A correlation in the spin-1 Ising antiferromagnet in a field on the star (3.12.12) lattice

The infinite star (3.12.12) lattice has sites A to F in each cell (x,y). The bonds are A–B, A–C, A–F(0,−1), B–C, B–E(−1,0), C–D, D–E, D–F, E–F and their translates, where a bare letter means cell 0. Each site has a spin σ = +1, 0 or −1. The Boltzmann weight has a factor (1/2)^(σᵢσⱼ) for each bond and 4^σᵢ for each site. Bound ⟨σᵢσⱼ⟩ on sites C and D, averaged over the lattice's symmetries, in any periodic Gibbs state.

Bounds are rounded outwards (lower ones down, upper ones up), and the gaps between them come from the printed numbers.

Averaging over lattice symmetries keeps a state Gibbs. In a Gibbs state any finite set of free sites has Boltzmann probabilities given its boundary (the Dobrushin–Lanford–Ruelle equations), but the boundary's distribution is unknown. So any quantity's average lies between its least and greatest conditional mean, and terms that average to zero by symmetry may be added to it first. The tables give these conditional means, with one boundary state for each distinct row of means, and in each ⟨X⟩ is the wanted average.

Let site 0 = A be free, with the boundary 1 = B, 2 = C, 3 = F(0,−1). Take X = σ₀σ₃, Y = σ₀, V = (σ₁ + σ₂)/2 and W = σ₃. By symmetry ⟨Y⟩ = ⟨V⟩ and ⟨Y⟩ = ⟨W⟩.
boundary | odds +:0:− | X | Y | V | W | X + (1/17)(Y − V) + (1/10)(Y − W) | X − (2/7)(Y − V) + (5/13)(Y − W)
+++ | 1:2:4 | −3/7 | −3/7 | 1 | 1 | −0.655 | −0.570
++0 | 1:1:1 | 0 | 0 | 1 | 0 | −0.059 | 2/7
++− | 4:2:1 | −3/7 | 3/7 | 1 | −1 | −0.319 | 0.284
+0+ | 1:1:1 | 0 | 0 | 1/2 | 1 | −0.129 | −0.242
+00 | 4:2:1 | 0 | 3/7 | 1/2 | 0 | 0.039 | 0.185
+0− | 16:4:1 | −5/7 | 5/7 | 1/2 | −1 | −0.530 | −0.116
+−+ | 4:2:1 | 3/7 | 3/7 | 0 | 1 | 0.397 | 0.086
+−0 | 16:4:1 | 0 | 5/7 | 0 | 0 | 0.113 | 0.071
+−− | 64:8:1 | −63/73 | 63/73 | 0 | −1 | −0.626 | −0.393
0−+ | 16:4:1 | 5/7 | 5/7 | −1/2 | 1 | 0.757 | 0.257
0−0 | 64:8:1 | 0 | 63/73 | −1/2 | 0 | 0.166 | −0.058
0−− | 256:16:1 | −85/91 | 85/91 | −1/2 | −1 | −781/1190 | −0.600
−−+ | 64:8:1 | 63/73 | 63/73 | −1 | 1 | 0.959 | 0.278
−−0 | 256:16:1 | 0 | 85/91 | −1 | 0 | 0.207 | −0.193
−−− | 1024:32:1 | −0.968 | 0.968 | −1 | −1 | −0.655 | −0.773
X + (1/17)(Y − V) + (1/10)(Y − W) is least at 0−−, so ⟨X⟩ ≥ −781/1190. X − (2/7)(Y − V) + (5/13)(Y − W) is greatest at ++0, so ⟨X⟩ ≤ 2/7.

Let sites 0 = F(0,−1) and 1 = A be free, with the boundary 2 = D(0,−1), 3 = E(0,−1), 4 = B, 5 = C. Take X = σ₀σ₁, Y = (σ₀ + σ₁)/2 and V = (σ₂ + σ₃ + σ₄ + σ₅)/4. By symmetry ⟨Y⟩ = ⟨V⟩.
boundary | X | Y | V | X + (1/11)(Y − V) | X − (11/30)(Y − V)
++++ | −3/10 | 0 | 1 | −43/110 | 0.067
+++0 | −15/47 | 6/47 | 3/4 | −0.376 | −0.091
+++− | −51/143 | 30/143 | 1/2 | −0.383 | −0.250
++0− | −0.388 | 126/503 | 1/4 | −0.388 | −0.388
++−− | −0.4069 | 102/379 | 0 | −0.382 | −0.506
+0+0 | −15/97 | 27/97 | 1/2 | −0.175 | −0.073
+0+− | −15/269 | 105/269 | 1/4 | −0.043 | −0.107
+00− | −15/901 | 405/901 | 0 | 0.024 | −0.181
+0−− | −0.0045 | 51/107 | −1/4 | 0.062 | −0.271
+−+− | 129/689 | 375/689 | 0 | 0.237 | −0.012
+−0− | 0.3203 | 45/71 | −1/4 | 0.401 | −0.004
+−−− | 0.3803 | 0.6767 | −1/2 | 0.487 | −0.051
0−0− | 0.5259 | 0.7486 | −1/2 | 0.639 | 0.0681
0−−− | 0.6264 | 0.8058 | −3/4 | 0.768 | 0.056
−−−− | 0.751 | 0.872 | −1 | 0.921 | 0.065
X + (1/11)(Y − V) is least at ++++, so ⟨X⟩ ≥ −43/110. X − (11/30)(Y − V) is greatest at 0−0−, so ⟨X⟩ ≤ 0.0681.

Let sites 0 = A and 1 = B be free, with the boundary 2 = C, 3 = F(0,−1), 4 = E(−1,0). Take X = (σ₀σ₃ + σ₁σ₄)/2, Y = (σ₀ + σ₁)/2, V = (σ₃ + σ₄)/2 and W = (σ₂ + σ₃ + σ₄)/3. By symmetry ⟨Y⟩ = ⟨V⟩ and ⟨Y⟩ = ⟨W⟩.
boundary | X | Y | V | W | X + (7/9)(Y − V) − (8/17)(Y − W) | X + (1/2)(Y − V) − (2/3)(Y − W)
+++ | 0 | 0 | 1 | 1 | −47/153 | 0.167
++0 | −9/94 | 6/47 | 1/2 | 2/3 | −0.132 | 0.077
++− | −75/143 | 30/143 | 0 | 1/3 | −0.303 | −0.337
+00 | 0 | 27/97 | 0 | 1/3 | 0.242 | 0.176
+0− | −0.318 | 105/269 | −1/2 | 0 | 0.191 | −0.133
+−− | −0.544 | 375/689 | −1 | −1/3 | 0.244 | −0.357
0++ | 27/97 | 27/97 | 1 | 2/3 | −0.100 | 154/873
0+0 | 39/538 | 105/269 | 1/2 | 1/3 | −0.040 | −0.020
0+− | −0.37958 | 405/901 | 0 | 0 | −0.241 | −0.454
000 | 0 | 375/689 | 0 | 0 | 0.167 | −0.091
00− | −0.3905 | 45/71 | −1/2 | −1/3 | 0.036 | −0.468
0−− | −0.749 | 0.749 | −1 | −2/3 | −0.055 | −0.818
−++ | 375/689 | 375/689 | 1 | 1/3 | 0.091 | 0.176
−+0 | 0.2433 | 45/71 | 1/2 | 0 | 0.049 | −0.112
−+− | −0.220 | 0.677 | 0 | −1/3 | −0.169 | −0.555
−00 | 0 | 0.749 | 0 | −1/3 | 0.073 | −0.347
−0− | −0.4402 | 0.8058 | −1/2 | −2/3 | −0.118 | −0.769
−−− | −0.872 | 0.872 | −1 | −1 | −0.297 | −1.184
X + (7/9)(Y − V) − (8/17)(Y − W) is least at +++, so ⟨X⟩ ≥ −47/153. X + (1/2)(Y − V) − (2/3)(Y − W) is greatest at 0++, so ⟨X⟩ ≤ 154/873.

Let sites 0 = A, 1 = B and 2 = C be free, with the boundary 3 = F(0,−1), 4 = E(−1,0), 5 = D. Take X = (σ₀σ₃ + σ₁σ₄ + σ₂σ₅)/3, Y = (σ₀ + σ₁ + σ₂)/3 and V = (σ₃ + σ₄ + σ₅)/3. By symmetry ⟨Y⟩ = ⟨V⟩.
boundary | X | Y | V | X + (1/2)(Y − V) | X + (2/11)(Y − V)
+++ | 197/915 | 197/915 | 1 | −0.177 | 0.073
++0 | 0.073 | 0.274 | 2/3 | −0.123 | 0.002
++− | −0.23775 | 0.30581 | 1/3 | −0.25151 | −0.243
+00 | −0.011 | 0.343 | 1/3 | −0.006 | −0.009
+0− | −0.2988 | 0.3830 | 0 | −0.107 | −0.229
+−− | −0.578 | 0.431 | −1/3 | −0.196 | −0.439
000 | 0 | 0.4222 | 0 | 0.211 | 0.0768
00− | −0.2406 | 0.4733 | −1/3 | 0.163 | −0.094
0−− | −0.453 | 0.536 | −2/3 | 0.148 | −0.234
−−− | −0.616 | 0.616 | −1 | 0.192 | −0.322
X + (1/2)(Y − V) is least at ++−, so ⟨X⟩ ≥ −0.2516. X + (2/11)(Y − V) is greatest at 000, so ⟨X⟩ ≤ 0.0768.

Using every such identity gives a linear program for the boundary states' probabilities. Each row below adds one set of free sites, which replaces any that it contains. Gaps are relative to |⟨σᵢσⱼ⟩|, which is 0.120 at the last row's midpoint.
region added | unknowns | ⟨σᵢσⱼ⟩ ≥ | ⟨σᵢσⱼ⟩ ≤ | gap | time
each single site | 18 | −0.225 | 0.103 | 273% | <0.01 s
A, B | 18 | −0.167 | −0.003 | 137% | <0.01 s
F(0,−1), A | 45 | −0.162 | −0.003 | 133% | 0.01 s
A, B, C | 37 | −0.158 | −0.003 | 129% | <0.01 s
E(−1,0), A, B | 91 | −0.146 | −0.091 | 46% | 0.03 s
A, B, C, D | 45 | −0.146 | −0.101 | 38% | 0.02 s
D(−1,0), E(−1,0), A, B, C | 81 | −0.129 | −0.110 | 16% | 0.1 s
D(−1,0), E(−1,0), F(−1,0), A, B, C | 27 | −0.129 | −0.110 | 16% | 0.04 s
D(0,−1), E(0,−1), F(0,−1), A(1,−1), B(1,−1), A, B | 162 | −0.127 | −0.113 | 12% | 3 s

In row 7, the range is [−0.292, 0.106] from one region and its own symmetries alone, [−0.137, −0.104] with identities between single sites and [−0.129, −0.110] with those between pairs. The largest shifts, in total variation, that each neighbour alone can cause in a site's distribution sum to as much as 3×3/7 ≈ 1.29, so Dobrushin's criterion does not apply. With the weight (1/2)^(σᵢσⱼ) changed to w^(σᵢσⱼ), row 7 gives [−0.617, −0.488] at w = 1/5, [−0.403, −0.328] at w = 1/3, [0.110, 0.113] at w = 2/3 and [0.283, 0.284] at w = 4/5.